Gap between bands 1 and 2 of a Dirac cone in a hexagonal superlattice with plane group p6

In the infinite plane, H = σ·p + U + mσz with p = −i∇ and

U = −0.8 C₁
m = 0.4 C₂
C₁ = cos(2x − y) + cos(x − 2y) + cos(x + y)
C₂ = cos(3x − y) + cos(2x − 3y) + cos(x + 2y)

The coordinates are the phases of the reciprocal basis vectors b₁ and b₂, the second anticlockwise of the first, and energies are in units of ħ|b₁| times the cone's velocity. Reciprocal vectors G = (h, j) have integer entries, and |G|² = h² + hj + j². Number the bands in order as …, −1, 1, …, continuing from the bare cones. Bound Δ = min E₂(k) − max E₁(k).

Bounds, including those on ‖W‖ and |k| below, are rounded outwards (lower ones down, upper ones up). Percentages and bounds on Δ come from the printed numbers.

Subdivision and term-by-term estimates bound the two entries of W = U + mσz: −3.01 ≤ −0.8 C₁ + 0.4 C₂ ≤ 1.87 and −3.6 ≤ −0.8 C₁ − 0.4 C₂ ≤ 1.49. So ‖W‖ ≤ 3.6.

H has no lowest level, so a truncated matrix A gives no bound by itself. In the window |E| < 0.43, and for |k| ≤ 0.578, an omitted wave keeps a margin d = |G| − 0.578 − 3.6 − 0.43. If every d is positive, the omitted block of H − E has an inverse between ±1/d, even while W is being switched on. So by the Schur complement, with N states kept, bands 1 and 2 lie between levels N/2 + 1 and N/2 + 2 of A − R and the same levels of A + R, where R = Σ W|p⟩⟨p|W/d over the omitted states. A bound counts only if it falls inside the window. Where a coarse search puts the edges:

states | least d | E₁ at K′, in A | certified | E₂ at K′, in A | certified
14 | (√3 − 0.578) − 4.03 ≈ −2.88 | 0.5774 | no bound | 0.6490 | no bound
38 | (√7 − 0.578) − 4.03 ≈ −1.96 | 0.2937 | no bound | 0.4635 | no bound
86 | (√13 − 0.578) − 4.03 ≈ −1.00 | 0.1175 | no bound | 0.2873 | no bound
170 | (√25 − 0.578) − 4.03 ≈ 0.39 | 0.0903 | [0.056, 0.112] | 0.2473 | [0.207, 0.269]
242 | (√36 − 0.578) − 4.03 ≈ 1.39 | 0.0889 | [0.0879, 0.0899] | 0.2450 | [0.2431, 0.2468]

In A, E₁ is too high with 14, 38, 86 or 170 states, and E₂ is too high with 14, 38, 86 or 170 states. The lattice's symmetries, with the spin turned to match, leave 1/6 of the zone, a triangle with corners Γ = (0, 0), K′ = (2/3, −1/3) and K = (1/3, 1/3).

k | bare cones | E₁ | E₂
Γ | 0, 1.00 | [−0.172, −0.170] | [0.365, 0.370]
(1/2, 0) | 0.50, 0.50 | [0.059, 0.061] | [0.260, 0.265]
K′ | 0.58, 0.58 | [0.087, 0.090] | [0.243, 0.247]

A is affine in k. On a triangle, the top Ritz value of A + R in the centre's states up to band 1 is convex, and so greatest at a corner. Six triangles give E₁ ≤ 0.129:

corners | top Ritz value there
Γ, (1/3, −1/6), (1/6, 1/6) | −0.161, 0.004, 0.004
(1/6, 1/6), (1/3, −1/6), (1/3, 1/12) | 0.001, 0.005, 0.044
(1/6, 1/6), (1/3, 1/12), K | 0.009, 0.042, 0.129
(1/3, −1/6), (1/2, 0), (1/3, 1/12) | 0.013, 0.085, 0.041
(1/3, −1/6), K′, (1/2, 0) | 0.023, 0.123, 0.083
(1/3, 1/12), (1/2, 0), K | 0.050, 0.071, 0.119

For E₂, add to A − R a large multiple of the projector on the centre's states up to band 1. By its rank, the least eigenvalue is still at most the level that bounds E₂. That is concave, and so least at a corner. Six triangles give E₂ ≥ 0.208:

corners | least eigenvalue there
Γ, (1/3, −1/6), (1/6, 1/6) | 0.352, 0.302, 0.302
(1/6, 1/6), (1/3, −1/6), (1/3, 1/12) | 0.302, 0.294, 0.275
(1/6, 1/6), (1/3, 1/12), K | 0.301, 0.274, 0.208
(1/3, −1/6), (1/2, 0), (1/3, 1/12) | 0.290, 0.238, 0.274
(1/3, −1/6), K′, (1/2, 0) | 0.288, 0.212, 0.235
(1/3, 1/12), (1/2, 0), K | 0.268, 0.247, 0.212

Conversely, E₁ ≥ 0.0879 at K′ and E₂ ≤ 0.2468 at K, so Δ ≤ 0.1589. The slack is the distance to that, as a share of its size. Now bisect the worst cell repeatedly, each half keeping its parent's bound if that is better.

triangles | max E₁ ≤ | min E₂ ≥ | Δ ≥ | slack | time
6 + 6 | 0.129 | 0.208 | 0.079 | 50% | 1.4 s
24 + 24 | 0.0907 | 0.2415 | 0.1508 | 5.1% | 5.9 s

So 0.1508 ≤ Δ ≤ 0.1589. The cells that could still hold the edges are too spread out to locate them.